Branching on symmetry in a 2-RDM bound: 5 electrons in 7 orbitals of Cr(NH)H₂⁻

Cr(NH)H₂⁻, trigonal planar at the metal. It lies in the yz plane. Bond lengths in Å: Cr–N 1.69. We keep 5 electrons in 7 localized ROHF/def2-SVP orbitals of the quartet, and freeze the other 30. Filled in the mean field: 1 = πx(Cr–N). Half filled: 2 = d(Cr), 3 = dxy(Cr), 4 = d′(Cr). Empty: 5 = πx*(Cr–N), 6 = outer hybrid(Cr), 7 = outer dxy(Cr). Outer orbitals lie beyond the valence shells.

H = Σ h_pq E_pq + ½ Σ (pq|rs)(E_pq E_rs − δ_qr E_ps), where E_pq = a_p†a_q + b_p†b_q, and a and b annihilate up and down electrons. Our bounds are for this finite model, defined by these rounded integrals, with h_pq = h_qp, (pq|rs) = (qp|rs) = (rs|pq) and all others zero. Repulsion integrals under 3 were replaced by their mean field. All energies are in millihartree.
h11 = −1697, h22 = −2414, h33 = −2458, h44 = −2333, h55 = −2208, h66 = −919, h77 = −895, h15 = −324, h24 = −20, h26 = −63, h37 = 347, h46 = 359
(11|11) = 522, (11|22) = 352, (11|33) = 346, (11|44) = 344, (11|55) = 406, (11|66) = 249, (11|77) = 280, (22|22) = 768, (22|33) = 743, (22|44) = 688, (22|55) = 659, (22|66) = 360, (22|77) = 437, (33|33) = 817, (33|44) = 725, (33|55) = 657, (33|66) = 372, (33|77) = 462, (44|44) = 744, (44|55) = 628, (44|66) = 376, (44|77) = 427, (55|55) = 643, (55|66) = 343, (55|77) = 401, (66|66) = 281, (66|77) = 296, (77|77) = 369
(12|12) = 7, (13|13) = 5, (14|14) = 5, (15|15) = 101, (16|16) = 4, (17|17) = 6, (23|23) = 25, (24|24) = 33, (25|25) = 16, (26|26) = 8, (27|27) = 8, (34|34) = 27, (35|35) = 26, (36|36) = 7, (37|37) = 79, (45|45) = 27, (46|46) = 61, (47|47) = 6, (56|56) = 6, (57|57) = 6, (67|67) = 15
(11|15) = −79, (11|24) = −9, (11|26) = 8, (11|37) = −28, (11|46) = −47, (22|15) = 142, (22|24) = 9, (22|26) = 31, (22|37) = −153, (22|46) = −138, (33|15) = 144, (33|24) = 26, (33|26) = 23, (33|37) = −177, (33|46) = −146, (44|15) = 129, (44|24) = 8, (44|26) = 26, (44|37) = −151, (44|46) = −152, (55|15) = 98, (55|24) = −4, (55|26) = 29, (55|37) = −128, (55|46) = −121, (66|15) = 43, (66|26) = 7, (66|37) = −36, (66|46) = −33, (77|15) = 61, (77|24) = 10, (77|26) = 5, (77|37) = −44, (77|46) = −48
(12|25) = 6, (12|45) = 3, (13|35) = 10, (14|45) = 8, (15|24) = 3, (15|26) = 7, (15|37) = −42, (15|46) = −32, (23|27) = −4, (23|34) = −9, (23|36) = 3, (23|67) = −7, (24|26) = −11, (24|37) = −8, (25|45) = 5, (26|37) = −11, (26|46) = −10, (27|36) = −4, (27|67) = −4, (34|36) = −8, (34|47) = −8, (34|67) = 10, (35|57) = −7, (36|47) = 6, (37|46) = 56, (45|56) = −7

We want a narrow window on the energy E of the lowest quartet. Does symmetry help more than further positivity conditions? The variational 2-RDM (two-electron reduced density matrix) lower bound, or bootstrap, is a semidefinite program. Its unknowns are the one- and two-body moments (expectation values), and it minimizes ⟨H⟩ under conditions that the true state meets. The moments that it finds, the minimizer, need not be those of any state. They can be taken real, and averaged over spin rotations and the changes of orbitals' signs that leave H unchanged. For an open shell, averaging over rotations makes the program smaller but the bound weaker. We start with the sum rules ⟨N⟩ = 5, ⟨E_pq N⟩ = 5⟨E_pq⟩ and ⟨S²⟩ = 15/4, and with ⟨O†O⟩ ≥ 0 for every O that removes two electrons (the P condition), adds two (Q) or moves one (G). Our plan from the start is to branch on a symmetry. In the first step we compare that with some cheap conditions, and then we set a target for the gap. At each later step we try further conditions, going on to larger ones, up to a limit, if none gains much. We shortlist them by their results, and from that list keep the cheapest that meets the target, or else the cheapest that gains at least three quarters as much as the best.

For orbital 1, say, α1 = a1†a1, β1 = b1†b1, α1′ = 1 − α1, n1 = E11, m1 = 2 − n1, q1 = n1 − 1, S1 is its spin, and s1 and d1 project on single and double occupation. A configuration lists the number of electrons in each orbital. The upper bound comes from a trial state, here the lowest quartet eigenvector, at −5967.764. Its main configurations, with their weights rounded down, are 2111000 91.6%, 1111100 4.6%, 0111200 2.4%, 1110110 0.42%, 1101101 0.38%, 2100011 0.08%. Numbers are computed in floating point unless they are called proved. Proved bounds are rounded outwards. Unproved energies and gains can be off by 1 in their last digit, as we round them so that they add up. Working uses the printed numbers, an expectation value given without working uses the unrounded moments, and a 0 may be a small number rounded.

Step 1. P, Q and G give −5973.940, which leaves a gap of 6.176. We show a few of the moments, rounded, in units of 10⁻⁴. We mostly pick ones that differ a lot from the trial state's, or that a test below depends on.
moment | meaning | trial state | minimizer
d5 | πx*(Cr–N) doubly occupied | 262 | 416
s2 | d(Cr) singly occupied | 9995 | 9776
m1q2 | holes in πx(Cr–N) times excess electrons in d(Cr) | −3 | −580
q2n5 | excess electrons in d(Cr) times electrons in πx*(Cr–N) | −3 | −597
S4·S5 | spin correlation of d′(Cr) and πx*(Cr–N) | 117 | 270
E51 | an electron from πx(Cr–N) to πx*(Cr–N) | 1677 | 1931
E51² | a pair from πx(Cr–N) to πx*(Cr–N) | −3055 | −3669
Against the trial state, the minimizer changes the terms of H that move no electrons by +12.82. Among the others, it saves most on moving a pair from πx(Cr–N) to πx*(Cr–N) (−6.21), then an electron from πx(Cr–N) to πx*(Cr–N) (−3.35), then two electrons from dxy(Cr) and d′(Cr) to outer hybrid(Cr) and outer dxy(Cr) (−3.19).

To find the numbered tests, we scan thousands of simple inequalities at the minimizer, and pick a few that it breaks, favouring short ones with a large estimated gain.

(1) The spin of d′(Cr) can couple to πx*(Cr–N) only while that holds one electron, and S4·S5 is −¾ in a singlet and ¼ in a triplet. So S4·S5 ≤ ¼ s5.
⟨¼ s5 − S4·S5⟩ = ¼(556) − 270 = −131, which is impossible. The trial state gives 22.1. Mixing in 131/153.1 ≈ 86% of the trial state would repair it, so alone it can close at most that much of the gap.

Erdahl's T1 condition is ⟨O†O + OO†⟩ ≥ 0 for any sum O of products of three annihilators. The three-body terms cancel. T2 is like T1, but for products of a creator followed by two annihilators. Braces limit O to some orbitals. Three sets in braces give the orbitals for each of O's three factors. Doublet or quartet limits O to that spin. We can ask that a few orbitals have a positive reduced density matrix, with only the electron numbers and spins that the other orbitals can complete. Its higher moments are new unknowns, shared with any other condition on those orbitals.
A condition's cost is its number of Lagrange multipliers: one for an equation or inequality, and r(r + 1)/2 for each spin block with r rows, which makes 3724 for P, Q and G. Its least eigenvalue is that of its matrix at the current minimizer, in the moments' units, with a row for each distinct product of operators. Its gain is the rise in the bound when we add it and solve again. A density matrix has a row for each allowed state. Higher moments are chosen to make the least eigenvalue as large as possible, even where kept conditions share them.
To search for good orbitals for a type of condition, we estimate the gains of many choices, solve with up to three of the most promising, and list the best. Other candidates may just take the orbitals of a numbered test. In all we solve with 11 conditions, and list 6.
condition | cost | least eigenvalue | gain
(1) alone | 1 | – | 0.293
density matrix of {4,5} | 14 | −67 | 0.360
T1 on {1,2,4,5} | 220 | −181 | 2.055
quartet T2 on {1,3,4,5} | 300 | −48 | 0.212
density matrix of {1,2,4,5} | 437 | −10 | 2.932
quartet T2 on {1,3,4,5,6,7}†{1,5,7}{3,5,7} | 666 | −25 | 0.202

Now consider symmetry. Every term of H changes the number of electrons in {1,5}, {3,7} or {2,4,6} by an even amount, so an eigenstate can be taken to have a definite parity there, which is that of the number of singly occupied orbitals.
{1,5} is even in the trial state, which requires s1 − s5 = 0. The minimizer has ⟨s1 − s5⟩ = 447 − 556 = −109, which shows that it mixes in the other parity.
{3,7} is odd in the trial state, which requires −1 + s3 + s7 = 0. The minimizer has ⟨−1 + s3 + s7⟩ = −10000 + 9888 + 79 = −33, which shows that it mixes in the other parity.
{2,4,6} is even in the trial state, which requires four inequalities. The minimizer does worst on s2 − s4 + s6 ≥ 0, with ⟨s2 − s4 + s6⟩ = 9776 − 9877 + 99 = −2, which shows that it mixes in the other parity.

We can add the density matrix of such a set with both parities, or branch: solve once with only its even states and once with only its odd ones, and take the lower of the two bounds.
orbitals | both parities | even | odd | gain
{1,5} | −5973.704 | −5973.035 | −5901.410 | 0.905
{3,7} | −5973.940 | −5891.099 | −5972.588 | 1.352
{2,4,6} | −5973.857 | −5973.492 | −5903.848 | 0.448
As planned, we branch. Going by the table, we pick {3,7}, which gains less than the best of the conditions above, even though we put a low cap on their cost. Adding all of T1 instead would gain 3.886 at a cost of 6958. The even branch is already above the trial state, so only the odd one needs more work, and its gap is 4.824. We set a target of 0.7. From now on, a density matrix keeps only the states that can occur in that branch.

Step 2.
moment | meaning | trial state | minimizer
m1q2 | holes in πx(Cr–N) times excess electrons in d(Cr) | −3 | −510
q2n5 | excess electrons in d(Cr) times electrons in πx*(Cr–N) | −3 | −547
q2n6 | excess electrons in d(Cr) times electrons in outer hybrid(Cr) | −3 | −43
q4n5 | excess electrons in d′(Cr) times electrons in πx*(Cr–N) | −57 | 221
E51² | a pair from πx(Cr–N) to πx*(Cr–N) | −3055 | −3640

The negative eigenvalues of the whole T1 matrix, over spin orbitals, add up to −1965 in those units, with most weight on products of the orbitals 145 (17%), 135 (15%), 225 (13%) and 144 (13%). Those of T2 add up to −7185, led by 5†15 (6%), 5†35 (6%), 5†45 (5%) and 4†15 (5%).

(2) X = α2 + β2 + α5 + β6 − 1 takes integer values, so X(X − 1) ≥ 0.
⟨½X(X − 1)⟩ = ⟨1 − α2 − β2 − α5 − β6 + α2β2 + α2α5 + β2α5 + α2β6 + β2β6 + α5β6⟩ = 10000 − 4924 − 4924 − 659 − 50 + 4 + 246 + 139 + 15 + 14 + 27 = −112, which is impossible. The trial state gives 12.7.

(3) An orbital that is empty or doubly occupied acts as a spin ½ (Anderson's pseudospin), which adding a pair flips. W = ¼[(n4 − 1)(n5 − 1) − (E45² + E54²)] is a product of the pseudospins of d′(Cr) and πx*(Cr–N). It is ¼ or −¾ if neither is singly occupied, and otherwise 0. So W ≤ ¼(1 − s4).
⟨¼(1 − s4) − W⟩ = ⟨¼ + ¼ q4 − ¼ s4 − ¼ q4n5 + ½ E54²⟩ = 2500 + ¼(−83) − ¼(9888) − ¼(221) + ½(−38) = −67, which is impossible. The trial state gives 14. So alone it can close at most 67/81 ≈ 83% of the gap.

We solve with 13 conditions, and list 9.
condition | cost | least eigenvalue | gain
(3) alone | 1 | – | 0.231
(3) for every choice of orbitals | 42 | – | 0.377
density matrix of {2,5,6} | 77 | −11 | 0.412
(2) for every choice of orbitals | 105 | – | 0.398
T1 on {1,5}{1,4,5}{2,4,5} | 146 | −159 | 1.796
T2 on {1,5}†{2,4}{2,4,6} | 157 | −143 | 0.525
T1 on {1,2,4,5} | 220 | −159 | 2.227
density matrix of {1,2,4,5} | 372 | −12 | 2.708
quartet T1 | 630 | −13 | 0.022
We keep T1 on {1,2,4,5}, and the gap falls to 2.597.

Step 3.
moment | meaning | trial state | minimizer
d5 | πx*(Cr–N) doubly occupied | 262 | 324
q2 | excess electrons in d(Cr) | −3 | −119
S3·S5 | spin correlation of dxy(Cr) and πx*(Cr–N) | 114 | 236
E64 | an electron from d′(Cr) to outer hybrid(Cr) | 423 | 498
E51² | a pair from πx(Cr–N) to πx*(Cr–N) | −3055 | −3316

The negative eigenvalues of T1 add up to −471, led by 135 (48%), 144 (11%), 134 (8%) and 145 (5%). Those of T2 add up to −2429, led by 3†15 (10%), 5†35 (10%), 1†13 (6%) and 6†16 (3%).

(4) The spin of dxy(Cr) can couple to πx*(Cr–N) only while that holds one electron. So S3·S5 ≤ ¼ s5.
⟨¼ s5 − S3·S5⟩ = ¼(583) − 236 ≈ −90, which is impossible. The trial state gives 25.3.

T2′ extends T2 by letting each of its two squares add its own single annihilators, on any of the same orbitals, to O.
We solve with 9 conditions, and list 6.
condition | cost | least eigenvalue | gain
density matrix of {3,5} | 14 | −45 | 0.132
T2′ on {3}†{1,5}{1,5} | 56 | −124 | 0.480
T2 on {2,3,4}†{1,5}{1,5} | 84 | −124 | 0.531
density matrix of {1,3,5,7} | 120 | −15 | 1.183
doublet T1 on {1,5}{1,3,5}{1,5,6,7} | 253 | −120 | 0.903
T1 on {1,5}{1,3,5}{1,5,6,7} | 281 | −120 | 0.903
We keep the density matrix of {1,3,5,7}, and the gap falls to 1.414.

Step 4.
moment | meaning | trial state | minimizer
q2 | excess electrons in d(Cr) | −3 | −65
s2 | d(Cr) singly occupied | 9995 | 9935
q2n7 | excess electrons in d(Cr) times electrons in outer dxy(Cr) | 0 | −29
q3n7 | excess electrons in dxy(Cr) times electrons in outer dxy(Cr) | −60 | −65
E64 | an electron from d′(Cr) to outer hybrid(Cr) | 423 | 476
Against the trial state, the minimizer changes the terms of H that move no electrons by +3.01. Among the others, it saves most on moving an electron from d′(Cr) to outer hybrid(Cr) (−1.75), then two electrons from dxy(Cr) and d′(Cr) to outer hybrid(Cr) and outer dxy(Cr) (−0.87), then two electrons from πx(Cr–N) and d′(Cr) to πx*(Cr–N) and outer hybrid(Cr) (−0.84).

The negative eigenvalues of T1 add up to −192, led by 134 (26%), 144 (26%), 116 (11%) and 145 (7%). Those of T2 add up to −1217, led by 6†16 (4%), 6†56 (4%), 5†44 (4%) and 5†34 (4%).

(5) X = β2 + α3 + β3 + α7 + β7 − 1 takes integer values, so X(X − 1) ≥ 0.
⟨½X(X − 1)⟩ = ⟨1 − β2 − α3 − β3 − α7 − β7 + β2α3 + β2β3 + β2α7 + β2β7 + α3β3 + α3α7 + β3α7 + α3β7 + β3β7 + α7β7⟩ = 10000 − 4968 − 4968 − 4968 − 34 − 34 + 1648 + 3295 + 6 + 13 + 0 + 1 + 1 + 1 + 1 + 1 = −5, which is impossible. The trial state gives 0.1.

(6) This tests the amplitude for moving an electron from d′(Cr) to outer hybrid(Cr) with the T2 operators u = b7†a4b4, v = b7†a4b6, w = b7†b4a6 and x = b7†a6b6, writing (u,v) for ⟨u†v + vu†⟩.
(u,u) = ⟨α4β4β7′ + α4′β4′β7⟩ = ⟨β7 + α4β4 − α4β7 − β4β7⟩ = 34 + 10 − 18 − 21 = 5
(v,v) = ⟨α4β6β7′ + α4′β6′β7⟩ = ⟨β7 + α4β6 − α4β7 − β6β7⟩ = 34 + 17 − 18 − 6 = 27
(w,w) = ⟨β4α6β7′ + β4′α6′β7⟩ = ⟨β7 + β4α6 − β4β7 − α6β7⟩ = 34 + 17 − 21 − 3 = 27
(x,x) = ⟨α6β6β7′ + α6′β6′β7⟩ = ⟨β7 + α6β6 − α6β7 − β6β7⟩ = 34 + 6 − 3 − 6 = 31
(u,v) = ⟨b6†b4α4 − b6†b4β7⟩ = 13 − (−7) = 20
(u,w) = ⟨−a6†a4β4 + a6†a4β7⟩ = −13 + (−5) = −18
(u,x) = ⟨a6†b6†b4a4⟩ = −7
(v,w) = ⟨−a4†b6†b4a6⟩ = −16
(v,x) = ⟨a6†a4β6 − a6†a4β7⟩ = −9 − (−5) = −4
(w,x) = ⟨−b6†b4α6 + b6†b4β7⟩ = −(−9) + (−7) = 2
For O = 5u − 2v + 2w + x, (O,O) = 25(5) + 4(27) + 4(27) + 31 − 20(20) + 20(−18) + 10(−7) − 8(−16) − 4(−4) + 4(2) = −306, which is impossible. The trial state gives 97.

We solve with 24 conditions, and list 12. From a long list like this one we also drop some at random, but never the best of all.
condition | cost | least eigenvalue | gain
(5) alone | 1 | – | 0.019
(6) with any coefficients | 10 | −9.7 | 0.052
density matrix of {4,6,7} | 77 | −1.2 | 0.058
(5) for every choice of orbitals | 105 | – | 0.027
T1 on {1,4,5,6} | 220 | −26 | 0.272
doublet T1 on {1,5}{1,4,6}{2,4,5,6} | 435 | −33 | 0.367
T1 on {1,5}{1,4,6}{2,4,5,6} | 480 | −33 | 0.367
density matrices of {1,4,5,6} and {3,4,6,7} | 492 | −2.1 | 0.744
T1 on {1,5}{1,2,4,6}{2,4,5,6} | 573 | −33 | 0.381
quartet T1 | 630 | 47 | 0.000
T1 on {1,2,4,5,6} | 875 | −33 | 0.391
T2′ on {1,5,6}†{1,4}{2,4,5,6} | 1771 | −27 | 0.161
We keep the density matrices of {1,4,5,6} and {3,4,6,7}, and the gap falls to 0.670.

That meets the target. Without branching, the same additions and the density matrix of {3,7} with both parities would leave 1.100. For comparison, the odd branch would leave 1.412 with all of T1 at a cost of 6958, or 0.370 with all of T2′ at a cost of 74781.

For the member of the multiplet with Sz = S, which S₊ annihilates, instead of the average over rotations, P, Q and G alone would cost 10675 and leave an energy gap of 0.714.

For the conditions that we kept, the Lagrange multipliers write H as a constant plus terms with nonnegative expectation values (a sum-of-squares certificate, too long to print). Rounding them and the trial state, checking in exact arithmetic and rounding the result outwards proves that the even branch is at least −5891.100, and that −5968.435 ≤ E ≤ −5967.763.
Evaluating the certificate in the trial state shows where the remaining gap is, rounded so as to add up: 0.150 in P, 0.001 in Q, 0.277 in G, 0.076 in T1 on {1,2,4,5}, 0.075 in the density matrix of {1,3,5,7} and 0.091 in the density matrices of {1,4,5,6} and {3,4,6,7}. The other condition has under 0.001.